# Squares built from the electrons' equations of motion: H₅⁻ as a straight chain with spacing 0.75 Å

H₅⁻, as a straight chain with spacing 0.75 Å. We keep all 6 electrons, in 5 atom-centred combinations of RHF/6-31G orbitals. They are 1 = s(H1), 2 = s(H2), 3 = s(H3), 4 = s(H4), 5 = s(H5). Only the Coulomb integrals (pp|qq) are kept, and the mean field of the others is included in h.

H = Σ h_pq E_pq + ½ Σ (pq|rs) (E_pq E_rs − δ_qr E_ps), where E_pq = a†_p↑ a_q↑ + a†_p↓ a_q↓. It is defined by these rounded integrals, in units of 10 millihartree, with h_pq = h_qp and (pq|rs) = (qp|rs) = (rs|pq). Any others are zero.
h11 = −156, h22 = −192, h33 = −193, h44 = −192, h55 = −156, h12 = −43, h13 = 12, h15 = −3, h23 = −59, h24 = 14, h34 = −59, h35 = 12, h45 = −43
(11|11) = 70, (11|22) = 49, (11|33) = 30, (11|44) = 21, (11|55) = 16, (22|22) = 99, (22|33) = 58, (22|44) = 34, (22|55) = 21, (33|33) = 97, (33|44) = 58, (33|55) = 30, (44|44) = 99, (44|55) = 49, (55|55) = 70

Proved bounds are rounded outwards, and the gaps between them come from the printed numbers. Means, estimates and other approximate numbers below are rounded one at a time, so a list of them can miss its exact total in the last digit, and one that shows as zero may just be small. The bounds and gains that are used to compare choices come from unrounded coefficients, so a proof with rounded ones can differ from them. Choices that are combined are tuned again together, so their gains do not simply add.

The aim is to bound the lowest energy E of 6 electrons from below, with one pair of squares for each spin orbital. Write a1 = a_1↑, s1↓ = 2 a†_1↓ a_1↓ − 1, z1 = E_11 − 1, T12 = E_12 + E_21 and |A|² = A†A. In these terms,
H = −523 − 5 z1 + 19.5 z2 + 31.5 z3 + 19.5 z4 − 5 z5 − 43 T12 + 12 T13 − 3 T15 − 59 T23 + 14 T24 − 59 T34 + 12 T35 − 43 T45 + 35 z1² + 49.5 z2² + 48.5 z3² + 49.5 z4² + 35 z5² + 49 z1 z2 + 30 z1 z3 + 21 z1 z4 + 16 z1 z5 + 58 z2 z3 + 34 z2 z4 + 21 z2 z5 + 58 z3 z4 + 30 z3 z5 + 49 z4 z5

## A trial state

For an upper bound use a Gutzwiller state ψ. Start from the determinant with these molecular orbitals, given as unnormalized combinations of orbitals 1 to 5:
two electrons in each of (10, 5, −1, −2, 1), (1, −2, −1, 5, 10) and (−1, 6, 10, 6, −1)
Expand it in occupations of the original orbitals, and multiply each term by g_p for every doubly occupied p, with g = (0.8, 0.9, 0.9, 0.9, 0.8).
Summing exactly over its determinants gives, after rounding,
⟨z⟩ ≈ (0.47, −0.06, 0.18, −0.06, 0.47), with the variances (0.35, 0.45, 0.45, 0.45, 0.35)
⟨T12⟩ ≈ 1.41, ⟨T13⟩ ≈ −0.56, ⟨T15⟩ ≈ 0.67, ⟨T23⟩ ≈ 1.27, ⟨T24⟩ ≈ 0.14, ⟨T34⟩ ≈ 1.27, ⟨T35⟩ ≈ −0.56, ⟨T45⟩ ≈ 1.41
and E ≤ −745.05.

## The squares

The commutator [a_p, H] is a sum of hops h_pq a_q, plus a_p times the potential of the other electrons. Take an operator of that form, with adjustable coefficients:
B_p = (φ_p + Δ_p s_p↓) a_p + Σ f_pq a_q, with φ_p = v_p + Σ Λ_pq z_q, and both sums over q ≠ p.
If B_p were exactly [a_p, H − μN], and removing an electron from p and adding one to it each cost a sharp energy w, measured from the chemical potential μ, then w a_p + B_p and w a_p† − B_p† would both annihilate the ground state. Scaling w and B_p together only changes the weight of their squares, so our w needn't be that energy. So let G_p be (|w a_p + B_p|² + |w a_p† − B_p†|²)/4w, plus the same with the spins exchanged. Its terms with six fermion operators cancel, and expanding gives
G_p = w/2 + ½ Σ f_pq (1 − Λ_pq/2w) T_pq + Δ_p (2 z_p² − 1) + (1 + Δ_p/w) φ_p z_p + (Σ f_pq² + Δ_p² + φ_p²)/2w ≥ 0.
We allow an f_pq only where h_pq isn't zero. Then f_pq + f_qp ≈ 2 h_pq would pay for a whole hop, though it is usually best to pay for only part. Each Δ_p takes 2 Δ_p z_p² out of the repulsion, and the constant is least when w² ≈ Σ f_pq² + Δ_p² + v_p². Whatever hopping is left over can still be bounded by filling levels, and whatever repulsion is left over can be dropped, so long as it stays positive.

## Using only each orbital's own repulsion

Begin with every Λ = 0. For charges that add up to zero, the repulsion is at least about 13.3 Σ z², so equal Δ could be at most about 6.7. Tuning all the coefficients numerically, and keeping the best of five attempts after rounding, gives
w1 = 25.5, B1 = (−16.3 + 9.1 s1↓) a1 − 17.6 a2 + 6.4 a3 − 9.6 a5
w2 = 15.1, B2 = (0.7 + 4.7 s2↓) a2 − 10.4 a1 − 9.8 a3 − 0.7 a4
w3 = 95.8, B3 = (−13.8 + 8.6 s3↓) a3 + 24.1 a1 − 62.4 a2 − 62.4 a4 + 24.1 a5
w4 = 15.1, B4 = (0.7 + 4.7 s4↓) a4 − 0.7 a2 − 9.8 a3 − 10.4 a5
w5 = 25.5, B5 = (−16.3 + 9.1 s5↓) a5 − 9.6 a1 + 6.4 a3 − 17.6 a4

Expanded and rounded, without the terms that round to zero, these give
G1 ≈ 19.2 − 22.1 z1 − 8.8 T12 + 3.2 T13 − 4.8 T15 + 18.2 z1²
G2 ≈ 10.4 + 0.9 z2 − 5.2 T12 − 4.9 T23 − 0.4 T24 + 9.4 z2²
G3 ≈ 87.4 − 15 z3 + 12.1 T13 − 31.2 T23 − 31.2 T34 + 12.1 T35 + 17.2 z3²
G4 ≈ 10.4 + 0.9 z4 − 0.4 T24 − 4.9 T34 − 5.2 T45 + 9.4 z4²
G5 ≈ 19.2 − 22.1 z5 − 4.8 T15 + 3.2 T35 − 8.8 T45 + 18.2 z5²

What the unrounded G leave is
H − Σ G ≈ −669.5 + 17.1 z1 + 18.6 z2 + 46.5 z3 + 18.6 z4 + 17.1 z5 − 29 T12 − 3.3 T13 + 6.6 T15 − 22.9 T23 + 14.7 T24 − 22.9 T34 − 3.3 T35 − 29 T45 + 16.8 z1² + 40.1 z2² + 31.3 z3² + 40.1 z4² + 16.8 z5² + 49 z1 z2 + 30 z1 z3 + 21 z1 z4 + 16 z1 z5 + 58 z2 z3 + 34 z2 z4 + 21 z2 z5 + 58 z3 z4 + 30 z3 z5 + 49 z4 z5
Exact elimination shows that its quadratic part W(z), before rounding, is nonnegative for charges that add up to zero, so we can drop the square W(z − m), with the tuned centre m = (0.47, −0.03, 0.12, −0.03, 0.47), which has the same sum as z. With the unrounded coefficients, that leaves a constant of at least −954.64 and a matrix of terms in the E_pq whose eigenvalues, rounded down, are 8.71, 18.67, 66.91, 66.92 and 111.42. Filling the lowest gives E ≥ −954.64 + 2·8.71 + 2·18.67 + 2·66.91 = −766.06.

The lower bound is at most 21.01 below the upper bound. Evaluating each nonnegative part in ψ shows where that slack lies.

| part | slack |
| --- | --- |
| G1 | 1.74 |
| G2 | 1.01 |
| G3 | 0.38 |
| G4 | 1.01 |
| G5 | 1.74 |
| the dropped square W(z − m) | 14.02 |
| the one-electron part, above its minimum | 1.09 |
| rounding of the total and of the rows above | 0.02 |

## Adding the other orbitals' charges

The Δ are limited by the patterns of charges on which W nearly vanishes, and it is smallest on about (0.3, −0.8, 1.0, −0.8, 0.3). These squares make each charge fluctuate, but say nothing about how different charges are correlated, so the bound acts as if they fluctuated together in the cheapest way. A term Λ_pq lets G_p limit the covariance of z_p and z_q, so it should help most where the covariance that the bound assumes is furthest from that in ψ. The table has every pair. The last column is the gain from allowing that pair's two Λ (computed, allowing several squares for each orbital, and not proved).

| pair | covariance that the bound assumes | in ψ | gain |
| --- | --- | --- | --- |
| 1–2 | −0.22 | −0.22 | 0.20 |
| 1–3 | 0.12 | −0.04 | 0.44 |
| 1–4 | 0.04 | −0.04 | 0.04 |
| 1–5 | −0.19 | −0.05 | 1.66 |
| 2–3 | −0.34 | −0.19 | 2.46 |
| 2–4 | 0.18 | −0.01 | 0.65 |
| 2–5 | 0.04 | −0.04 | 0.04 |
| 3–4 | −0.34 | −0.19 | 2.46 |
| 3–5 | 0.12 | −0.04 | 0.44 |
| 4–5 | −0.22 | −0.22 | 0.20 |

A pair can help with others though not alone, so we start from all those in the table, and leave out each in turn, smallest gain first, if 90% of their combined gain remains. With several squares still allowed, all the pairs in the table would together gain about 7.79, and 1–5, 2–3, 3–4, 3–5 and 4–5 alone give 7.51 of that. Tuning again as before, with just one G for each orbital, gives
w1 = 21.3, B1 = (−15.1 + 8.3 s1↓ + 2.3 z5) a1 − 14.5 a2 + 5.1 a3 − 7.4 a5
w2 = 26.1, B2 = (0.8 + 9 s2↓ + 4.9 z3) a2 − 17.8 a1 − 15.4 a3 − 1.1 a4
w3 = 91.5, B3 = (−17.7 + 17.1 s3↓ + 7.8 z2 + 19.5 z4 + 10.5 z5) a3 + 21.7 a1 − 57.1 a2 − 53.4 a4 + 20.5 a5
w4 = 49.1, B4 = (−9.2 + 21.2 s4↓ + 13.4 z3 + 21.5 z5) a4 − 2.1 a2 − 27.7 a3 − 26 a5
w5 = 42.4, B5 = (−32.1 + 20.1 s5↓ + 3.8 z1 + 7.7 z3 + 17.2 z4) a5 − 15 a1 + 9.2 a3 − 23 a4

Expanded and rounded, without the terms that round to zero, these give
G1 ≈ 16.2 − 21 z1 − 1.6 z5 − 7.3 T12 + 2.6 T13 − 3.5 T15 + 16.6 z1² + 0.1 z5² + 3.2 z1 z5
G2 ≈ 16.3 + 1.1 z2 + 0.2 z3 − 8.9 T12 − 7 T23 − 0.6 T24 + 18 z2² + 0.5 z3² + 6.6 z2 z3
G3 ≈ 70.2 − 1.5 z2 − 21 z3 − 3.8 z4 − 2 z5 + 10.9 T13 − 27.3 T23 − 23.9 T34 + 9.7 T35 + 0.3 z2² + 34.2 z3² + 2.1 z4² + 0.6 z5² + 9.3 z2 z3 + 1.7 z2 z4 + 0.9 z2 z5 + 23.1 z3 z4 + 12.5 z3 z5 + 2.2 z4 z5
G4 ≈ 23.5 − 2.5 z3 − 13.2 z4 − 4 z5 − 1.1 T24 − 12 T34 − 10.2 T45 + 1.8 z3² + 42.4 z4² + 4.7 z5² + 19.2 z3 z4 + 5.9 z3 z5 + 30.8 z4 z5
G5 ≈ 27.9 − 2.9 z1 − 5.8 z3 − 13 z4 − 47.3 z5 − 7.2 T15 + 4.2 T35 − 9.2 T45 + 0.2 z1² + 0.7 z3² + 3.5 z4² + 40.2 z5² + 0.7 z1 z3 + 1.5 z1 z4 + 5.6 z1 z5 + 3.1 z3 z4 + 11.4 z3 z5 + 25.4 z4 z5

What the unrounded G leave is
H − Σ G ≈ −677.1 + 18.9 z1 + 19.9 z2 + 60.7 z3 + 49.5 z4 + 50 z5 − 26.9 T12 − 1.4 T13 + 7.7 T15 − 24.7 T23 + 15.6 T24 − 23.2 T34 − 1.8 T35 − 23.7 T45 + 18.2 z1² + 31.2 z2² + 11.3 z3² + 1.5 z4² − 10.6 z5² + 49 z1 z2 + 29.3 z1 z3 + 19.5 z1 z4 + 7.2 z1 z5 + 42.2 z2 z3 + 32.3 z2 z4 + 20.1 z2 z5 + 12.5 z3 z4 + 0.3 z3 z5 − 9.4 z4 z5
Exact elimination shows that its quadratic part W(z), before rounding, is nonnegative for charges that add up to zero, so we can drop the square W(z − m), with the tuned centre m = (0.48, −0.05, 0.14, −0.05, 0.48), which has the same sum as z. With the unrounded coefficients, that leaves a constant of at least −947.75 and a matrix of terms in the E_pq whose eigenvalues, rounded down, are 10.53, 22.47, 61.63, 61.65 and 110.89. Filling the lowest gives E ≥ −947.75 + 2·10.53 + 2·22.47 + 2·61.63 = −758.49.

The lower bound is at most 13.44 below the upper bound. Evaluating each nonnegative part in ψ shows where that slack lies.

| part | slack |
| --- | --- |
| G1 | 1.62 |
| G2 | 1.88 |
| G3 | 0.98 |
| G4 | 4.12 |
| G5 | 3.42 |
| the dropped square W(z − m) | 0.34 |
| the one-electron part, above its minimum | 1.09 |
| rounding of the total and of the rows above | −0.01 |

## Result

So −758.49 ≤ E ≤ −745.05 is proved for this Hamiltonian. The window is 13.44 wide (about 134 millihartree). Diagonalizing in floating point gives E ≈ −745.83, which isn't part of the proof.

# The same method for H₇⁻ on a cubic lattice with spacing 1.70 Å

H₇⁻, on the sites (0,0,0), (0,0,1), (0,1,1), (1,0,0), (1,0,1), (1,1,0), (2,0,1) of a cubic lattice with spacing 1.70 Å. We keep all 8 electrons, in 7 atom-centred combinations of RHF/6-31G orbitals. They are 1 = s(H1), 2 = s(H2), 3 = s(H3), 4 = s(H4), 5 = s(H5), 6 = s(H6), 7 = s(H7). Only the Coulomb integrals (pp|qq) are kept, and the mean field of the others is included in h. Off-diagonal elements of h that are smaller than 20 millihartree are dropped.

H = Σ h_pq E_pq + ½ Σ (pq|rs) (E_pq E_rs − δ_qr E_ps), where E_pq = a†_p↑ a_q↑ + a†_p↓ a_q↓. It is defined by these rounded integrals, in units of 10 millihartree, with h_pq = h_qp and (pq|rs) = (qp|rs) = (rs|pq). Any others are zero.
h11 = −188, h22 = −195, h33 = −177, h44 = −200, h55 = −204, h66 = −180, h77 = −163, h12 = −9, h14 = −10, h23 = −9, h25 = −10, h27 = 2, h35 = −2, h36 = −5, h45 = −9, h46 = −9, h47 = −2, h57 = −10
(11|11) = 65, (11|22) = 30, (11|33) = 21, (11|44) = 30, (11|55) = 21, (11|66) = 21, (11|77) = 14, (22|22) = 68, (22|33) = 29, (22|44) = 21, (22|55) = 30, (22|66) = 18, (22|77) = 15, (33|33) = 62, (33|44) = 18, (33|55) = 22, (33|66) = 22, (33|77) = 14, (44|44) = 69, (44|55) = 29, (44|66) = 30, (44|77) = 22, (55|55) = 71, (55|66) = 21, (55|77) = 30, (66|66) = 62, (66|77) = 18, (77|77) = 64

The aim is to bound the lowest energy E of 8 electrons from below, with one pair of squares for each spin orbital. Write a1 = a_1↑, s1↓ = 2 a†_1↓ a_1↓ − 1, z1 = E_11 − 1, T12 = E_12 + E_21 and |A|² = A†A. In these terms,
H = −831 − 18.5 z1 − 18 z2 − 20 z3 − 15.5 z4 − 15.5 z5 − 19 z6 − 18 z7 − 9 T12 − 10 T14 − 9 T23 − 10 T25 + 2 T27 − 2 T35 − 5 T36 − 9 T45 − 9 T46 − 2 T47 − 10 T57 + 32.5 z1² + 34 z2² + 31 z3² + 34.5 z4² + 35.5 z5² + 31 z6² + 32 z7² + 30 z1 z2 + 21 z1 z3 + 30 z1 z4 + 21 z1 z5 + 21 z1 z6 + 14 z1 z7 + 29 z2 z3 + 21 z2 z4 + 30 z2 z5 + 18 z2 z6 + 15 z2 z7 + 18 z3 z4 + 22 z3 z5 + 22 z3 z6 + 14 z3 z7 + 29 z4 z5 + 30 z4 z6 + 22 z4 z7 + 21 z5 z6 + 30 z5 z7 + 18 z6 z7

## A trial state

For an upper bound use a Gutzwiller state ψ. Start from the determinant with these molecular orbitals, given as unnormalized combinations of orbitals 1 to 7:
two electrons in each of (50, 24, −7, 25, 10, −3, −7), (−3, 3, −1, 6, 25, −1, 50), (−5, 30, 50, −9, 8, 5, −4) and (−3, −13, 9, 26, −1, 50, −1)
Expand it in occupations of the original orbitals, and multiply each term by g_p for every doubly occupied p, with g = (0.45, 0.6, 0.4, 0.6, 0.7, 0.4, 0.3).
Summing exactly over its determinants gives, after rounding,
⟨z⟩ ≈ (0.20, 0.16, 0.25, 0.08, −0.05, 0.24, 0.13), with the variances (0.29, 0.33, 0.27, 0.31, 0.25, 0.27, 0.21)
⟨T12⟩ ≈ 0.94, ⟨T14⟩ ≈ 1.06, ⟨T23⟩ ≈ 1.17, ⟨T25⟩ ≈ 0.61, ⟨T27⟩ ≈ −0.26, ⟨T35⟩ ≈ 0.18, ⟨T36⟩ ≈ 0.81, ⟨T45⟩ ≈ 0.36, ⟨T46⟩ ≈ 1.24, ⟨T47⟩ ≈ 0.09, ⟨T57⟩ ≈ 1.44
and E ≤ −866.43.

## Using only each orbital's own repulsion

Begin with every Λ = 0. For charges that add up to zero, the repulsion is at least about 14.2 Σ z², so equal Δ could be at most about 7.1. Tuning all the coefficients numerically, and keeping the best of five attempts after rounding, gives
w1 = 9.6, B1 = (−2.6 + 6.2 s1↓) a1 − 4.9 a2 − 5.3 a4
w2 = 16.7, B2 = (−2.5 + 6.9 s2↓) a2 − 8.5 a1 − 9.4 a3 − 8.1 a5 + 1.9 a7
w3 = 12.9, B3 = (−5.1 + 8.8 s3↓) a3 − 7.3 a2 − 1.8 a5 − 5.3 a6
w4 = 18.6, B4 = (−0.8 + 7.7 s4↓) a4 − 10.3 a1 − 7.5 a5 − 10.8 a6 − 2.4 a7
w5 = 16.8, B5 = (−0.4 + 6.6 s5↓) a5 − 8.1 a2 − 2.4 a3 − 6.8 a4 − 11 a7
w6 = 10.4, B6 = (−3.6 + 7.1 s6↓) a6 − 4.3 a3 − 6 a4
w7 = 13.5, B7 = (−5.6 + 9.6 s7↓) a7 + 1.5 a2 − 1.7 a4 − 8.8 a5

Expanded and rounded, without the terms that round to zero, these give
G1 ≈ 3.7 − 4.3 z1 − 2.5 T12 − 2.7 T14 + 12.4 z1²
G2 ≈ 9.9 − 3.5 z2 − 4.3 T12 − 4.7 T23 − 4.1 T25 + T27 + 13.8 z2²
G3 ≈ 4.9 − 8.6 z3 − 3.7 T23 − 0.9 T35 − 2.7 T36 + 17.6 z3²
G4 ≈ 10.9 − 1.1 z4 − 5.2 T14 − 3.8 T45 − 5.4 T46 − 1.2 T47 + 15.4 z4²
G5 ≈ 10.2 − 0.6 z5 − 4.1 T25 − 1.2 T35 − 3.4 T45 − 5.5 T57 + 13.2 z5²
G6 ≈ 3.8 − 6.1 z6 − 2.2 T36 − 3 T46 + 14.2 z6²
G7 ≈ 4.8 − 9.6 z7 + 0.8 T27 − 0.9 T47 − 4.4 T57 + 19.2 z7²

What the unrounded G leave is
H − Σ G ≈ −879.2 − 14.2 z1 − 14.5 z2 − 11.4 z3 − 14.4 z4 − 14.9 z5 − 12.9 z6 − 8.4 z7 − 2.3 T12 − 2.2 T14 − 0.7 T23 − 1.9 T25 + 0.3 T27 + 0.1 T35 − 0.2 T36 − 1.9 T45 − 0.6 T46 + 0.1 T47 − 0.1 T57 + 20.1 z1² + 20.2 z2² + 13.4 z3² + 19.1 z4² + 22.3 z5² + 16.8 z6² + 12.8 z7² + 30 z1 z2 + 21 z1 z3 + 30 z1 z4 + 21 z1 z5 + 21 z1 z6 + 14 z1 z7 + 29 z2 z3 + 21 z2 z4 + 30 z2 z5 + 18 z2 z6 + 15 z2 z7 + 18 z3 z4 + 22 z3 z5 + 22 z3 z6 + 14 z3 z7 + 29 z4 z5 + 30 z4 z6 + 22 z4 z7 + 21 z5 z6 + 30 z5 z7 + 18 z6 z7
Exact elimination shows that its quadratic part W(z), before rounding, is nonnegative for charges that add up to zero, so we can drop the square W(z − m), with the tuned centre m = (0.18, 0.1, 0.2, 0, 0.05, 0.25, 0.22), which has the same sum as z. With the unrounded coefficients, that leaves a constant of at least −961.59 and a matrix of terms in the E_pq whose eigenvalues, rounded down, are 5.87, 9.71, 10.01, 10.09, 10.16, 11.09 and 14.32. Filling the lowest gives E ≥ −961.59 + 2·5.87 + 2·9.71 + 2·10.01 + 2·10.09 = −890.23.

The lower bound is at most 23.80 below the upper bound.

| part | slack |
| --- | --- |
| G1 | 1.80 |
| G2 | 2.02 |
| G3 | 2.11 |
| G4 | 1.94 |
| G5 | 1.79 |
| G6 | 1.47 |
| G7 | 1.21 |
| the dropped square W(z − m) | 9.57 |
| the one-electron part, above its minimum | 1.88 |
| rounding of the total and of the rows above | 0.01 |

## Adding the other orbitals' charges

The Δ are limited by the patterns of charges on which W nearly vanishes, and it is smallest on about (0.7, −1.0, 0.3, −0.8, 1.0, 0.4, −0.7). The table has the ten pairs with the largest (pp|qq) + |h_pq|, and we try no others. The last column is the gain from allowing that pair's two Λ (computed, allowing several squares for each orbital, and not proved).

| pair | covariance that the bound assumes | in ψ | gain |
| --- | --- | --- | --- |
| 1–2 | −0.20 | −0.08 | 0.60 |
| 1–4 | −0.21 | −0.10 | 0.64 |
| 2–3 | −0.14 | −0.12 | 0.07 |
| 2–5 | −0.27 | −0.04 | 0.83 |
| 3–5 | 0.07 | −0.01 | 0.11 |
| 3–6 | −0.07 | −0.06 | 0.03 |
| 4–5 | −0.27 | −0.02 | 0.60 |
| 4–6 | −0.19 | −0.13 | 0.41 |
| 4–7 | 0.16 | −0.01 | 0.38 |
| 5–7 | −0.20 | −0.16 | 0.50 |

A pair can help with others though not alone, so we start from all those in the table, and leave out each in turn, smallest gain first, if 90% of their combined gain remains. With several squares still allowed, all the pairs in the table would together gain about 4.89, and 1–2, 1–4, 2–3, 2–5, 3–5, 4–5, 4–6, 4–7 and 5–7 alone give 4.48 of that. Tuning again as before, with just one G for each orbital, gives
w1 = 14.3, B1 = (−4.8 + 9.8 s1↓ + 3.9 z2 + 4.9 z4) a1 − 6.4 a2 − 6.6 a4
w2 = 24.7, B2 = (−4.7 + 11.2 s2↓ + z1 + 4 z3 + 1.8 z5) a2 − 12.6 a1 − 12.7 a3 − 11.2 a5 + 2.5 a7
w3 = 14.1, B3 = (−6 + 10.3 s3↓ + 3.1 z2 + 1.1 z5) a3 − 7 a2 − 1.5 a5 − 5.4 a6
w4 = 26.2, B4 = (−3.1 + 12 s4↓ + 0.5 z1 + 3.3 z5 + 4.9 z6 + 4.4 z7) a4 − 14.5 a1 − 10 a5 − 13.6 a6 − 2.6 a7
w5 = 24, B5 = (−2.5 + 12.1 s5↓ + 4.8 z2 + 0.8 z3 + 3.3 z4 + 4.8 z7) a5 − 10.1 a2 − 2.6 a3 − 9.1 a4 − 13.6 a7
w6 = 12, B6 = (−4.3 + 8.8 s6↓ + 2.2 z4) a6 − 4.6 a3 − 6.2 a4
w7 = 15.3, B7 = (−6.8 + 11.8 s7↓ + 0.6 z4 + 3.1 z5) a7 + 1.5 a2 − 1.6 a4 − 8.6 a5

Expanded and rounded, without the terms that round to zero, these give
G1 ≈ 4.5 − 8.1 z1 − 1.3 z2 − 1.6 z4 − 2.8 T12 − 2.7 T14 + 19.6 z1² + 0.5 z2² + 0.8 z4² + 6.6 z1 z2 + 8.3 z1 z4 + 1.3 z2 z4
G2 ≈ 13.3 − 0.2 z1 − 6.8 z2 − 0.8 z3 − 0.3 z5 − 6.2 T12 − 5.8 T23 − 5.4 T25 + 1.3 T27 + 22.4 z2² + 0.3 z3² + 0.1 z5² + 1.5 z1 z2 + 0.2 z1 z3 + 0.1 z1 z5 + 5.8 z2 z3 + 2.6 z2 z5 + 0.3 z3 z5
G3 ≈ 4.6 − 1.3 z2 − 10.4 z3 − 0.5 z5 − 3.1 T23 − 0.7 T35 − 2.7 T36 + 0.3 z2² + 20.6 z3² + 5.4 z2 z3 + 0.2 z2 z5 + 1.9 z3 z5
G4 ≈ 13.6 − 0.1 z1 − 4.5 z4 − 0.4 z5 − 0.6 z6 − 0.5 z7 − 7.2 T14 − 4.7 T45 − 6.2 T46 − 1.2 T47 + 24 z4² + 0.2 z5² + 0.5 z6² + 0.4 z7² + 0.7 z1 z4 + 0.1 z1 z5 + 0.1 z1 z6 + 0.1 z1 z7 + 4.8 z4 z5 + 7.1 z4 z6 + 6.4 z4 z7 + 0.6 z5 z6 + 0.6 z5 z7 + 0.8 z6 z7
G5 ≈ 10.9 − 0.5 z2 − 0.1 z3 − 0.3 z4 − 3.8 z5 − 0.5 z7 − 4.5 T25 − 1.3 T35 − 4.2 T45 − 6.1 T57 + 0.5 z2² + 0.2 z4² + 24.2 z5² + 0.5 z7² + 0.2 z2 z3 + 0.7 z2 z4 + 7.2 z2 z5 + z2 z7 + 0.1 z3 z4 + 1.2 z3 z5 + 0.2 z3 z7 + 5 z4 z5 + 0.7 z4 z7 + 7.2 z5 z7
G6 ≈ 3.7 − 0.8 z4 − 7.5 z6 − 2.3 T36 − 2.8 T46 + 0.2 z4² + 17.6 z6² + 3.8 z4 z6
G7 ≈ 4.5 − 0.3 z4 − 1.4 z5 − 12 z7 + 0.8 T27 − 0.8 T47 − 3.9 T57 + 0.3 z5² + 23.6 z7² + 0.1 z4 z5 + 1.1 z4 z7 + 5.5 z5 z7

What the unrounded G leave is
H − Σ G ≈ −886.1 − 10.2 z1 − 8 z2 − 8.8 z3 − 7.9 z4 − 9.2 z5 − 11 z6 − 4.9 z7 − 0.1 T12 − 0.1 T14 − 0.1 T25 − 0.1 T45 + 12.9 z1² + 10.2 z2² + 10.1 z3² + 9.2 z4² + 10.7 z5² + 12.9 z6² + 7.6 z7² + 22 z1 z2 + 20.8 z1 z3 + 21 z1 z4 + 20.9 z1 z5 + 20.9 z1 z6 + 13.9 z1 z7 + 17.7 z2 z3 + 19 z2 z4 + 19.9 z2 z5 + 18 z2 z6 + 14 z2 z7 + 17.9 z3 z4 + 18.6 z3 z5 + 22 z3 z6 + 13.8 z3 z7 + 19.1 z4 z5 + 19 z4 z6 + 13.9 z4 z7 + 20.4 z5 z6 + 16.7 z5 z7 + 17.2 z6 z7
Exact elimination shows that its quadratic part W(z), before rounding, is nonnegative for charges that add up to zero, so we can drop the square W(z − m), with the tuned centre m = (0.1, 0.15, 0.12, 0.13, 0.04, 0.3, 0.16), which has the same sum as z. With the unrounded coefficients, that leaves a constant of at least −967.47 and a matrix of terms in the E_pq whose eigenvalues, rounded down, are 10.11, 10.21, 10.25, 10.26, 10.28, 10.3 and 10.41. Filling the lowest gives E ≥ −967.47 + 2·10.11 + 2·10.21 + 2·10.25 + 2·10.26 = −885.81.

The lower bound is at most 19.38 below the upper bound.

| part | slack |
| --- | --- |
| G1 | 2.92 |
| G2 | 3.08 |
| G3 | 2.45 |
| G4 | 2.77 |
| G5 | 2.43 |
| G6 | 1.85 |
| G7 | 1.56 |
| the dropped square W(z − m) | 2.15 |
| the one-electron part, above its minimum | 0.15 |
| rounding of the total and of the rows above | 0.02 |

## Result

So −885.81 ≤ E ≤ −866.43 is proved for this Hamiltonian. The window is 19.38 wide (about 194 millihartree). Diagonalizing in floating point gives E ≈ −867.77, which isn't part of the proof.